Stark shift of ClPO at 150 kV/cm

Treat ClPO as a rigid rotor with principal axes a, b and c, ignoring nuclear spin. Its calculated dipole (B3LYP/def2-TZVPPD) is 0.41 D along the a axis and 1.84 D along the b axis. With no angular momentum about the field, a state is a function of the field's direction n = (x, y, z) in the frame (a, b, c). In GHz, with its rounded rotational constants, a coupling of 0.5034 per D·kV/cm and L = −i n×∇ on the unit sphere,

H = 33.2 L_x² + 4.42 L_y² + 3.9 L_z² − 31x − 139y.

Bound its lowest eigenvalue E, and how well 150 kV/cm orients the dipole. All claims are about this model, not about experiment.

Bounds, including derived ones and any figure marked "at least", are rounded outwards (lower ones down, upper ones up), and the field term's minimum is rounded down. Gaps and percentages come from the printed bounds.

The field term alone gives E ≥ −142.415. To use the kinetic energy, take Barta's bound E ≥ min Hψ/ψ with ψ = exp(k·n). The linear part of this local energy is (8.32k_x − 31)x + (37.1k_y − 139)y, when k_z = 0, and the rest is −33.2(n×k)_x² − 4.42(n×k)_y² − 3.9(n×k)_z². Cancelling the linear part, with k ≈ (3.73, 3.75, 0), proves E ≥ −528, worse than before. The better choice k = (0.5, 1.3, 0) has

Hψ/ψ ≈ −26.84x − 90.77y − 6.59x² + 5.07xy − 0.98y² − 57.21z².

Add 57.3(x² + y² + z² − 1), which is zero, and complete the squares:

50.71(x + 0.04999y − 0.2646)² + 56.2(y − 0.7956)² + 0.087z² − 96.43.

Done in exact fractions, this gives E ≥ −96.5.

From above, k = (0.7, 2, 0) has |⟨n⟩| = coth 2|k| − 1/(2|k|) = 0.76445, with |k| = 2.1190, and energy (0.76445/2.1190)(4.16·0.7² + 18.55·2² − 31·0.7 − 139·2). Hence E ≤ −80.6.

For a convergent ladder, keep the spherical harmonics up to J, and within the rest replace the field term by its minimum, about −142.415. That lowers H and leaves only shell J + 1 coupled; higher shells lie above 3.9(J + 2)(J + 3) − 142.415. At J = 0 the coupled levels solve E = −31²/[3(−134.1 − E)] − 139²/[3(−105.3 − E)], the rest of shell 1 lies at −104.8, and the bound is the least of all these.

J | lower | Ritz (upper) | gap/|E| | time
0 | −153 | 0 | 182% | 6 ms
1 | −133 | −66 | 80% | 6 ms
2 | −112 | −80 | 38% | 7 ms
3 | −86.5 | −83.3 | 3.8% | 7 ms
4 | −84.00 | −83.83 | 0.20% | 9 ms
5 | −83.8924 | −83.8844 | 0.0095% | 10 ms
6 | −83.88852 | −83.88820 | 0.00038% | 10 ms
7 | −83.888392 | −83.888382 | 1.2×10⁻⁵% | 10 ms
8 | −83.888389 | −83.888387 | 2.4×10⁻⁶% | 20 ms

So the exponentials miss E by 15% from below and 3.9% from above, and the ladder passes them at J = 3 and J = 3. Second-order perturbation theory, −(31²/8.32 + 139²/37.1)/3 = −212, is too low by at least 120. Harmonic libration about the field, with quanta 33.33 and 95.23, gives half their sum less 142.415, or −78.14, too high by at least 5.7. Taken alone, the dipole along a gives [−17.108, −17.107] and the dipole along b gives [−80.123, −80.122]; their sum is too low by at least 13.

E is concave in the field, and its slope against the relative field is −√(31² + 139²)⟨cos⟩, for the angle between dipole and field. At 148.5 and 151.5 kV/cm it is at least −82.7904 and −84.9882, against at most −83.8883 midway. So (−82.7904 + 83.8883)/0.01 ≤ √(31² + 139²)⟨cos⟩ ≤ (−83.8883 + 84.9882)/0.01, and for ClPO ⟨cos⟩ lies in [0.7709, 0.7724]. The last Ritz state has ⟨n⟩ = (0.239, 0.737, 0), uncertified, for a dipole along (0.218, 0.976, 0). The next eigenvalue of this H, 8.32 above E without a field, lies in [−53.64053, −53.64052] by the last row's matrices, which is 30.2478 to 30.2479 above it.

Gaps and ratios use the printed bounds unless stated. Intermediate decimals and uncertified values are each rounded from full precision. The comparisons with E use the table's best bounds, which are tighter than the worked exponentials'.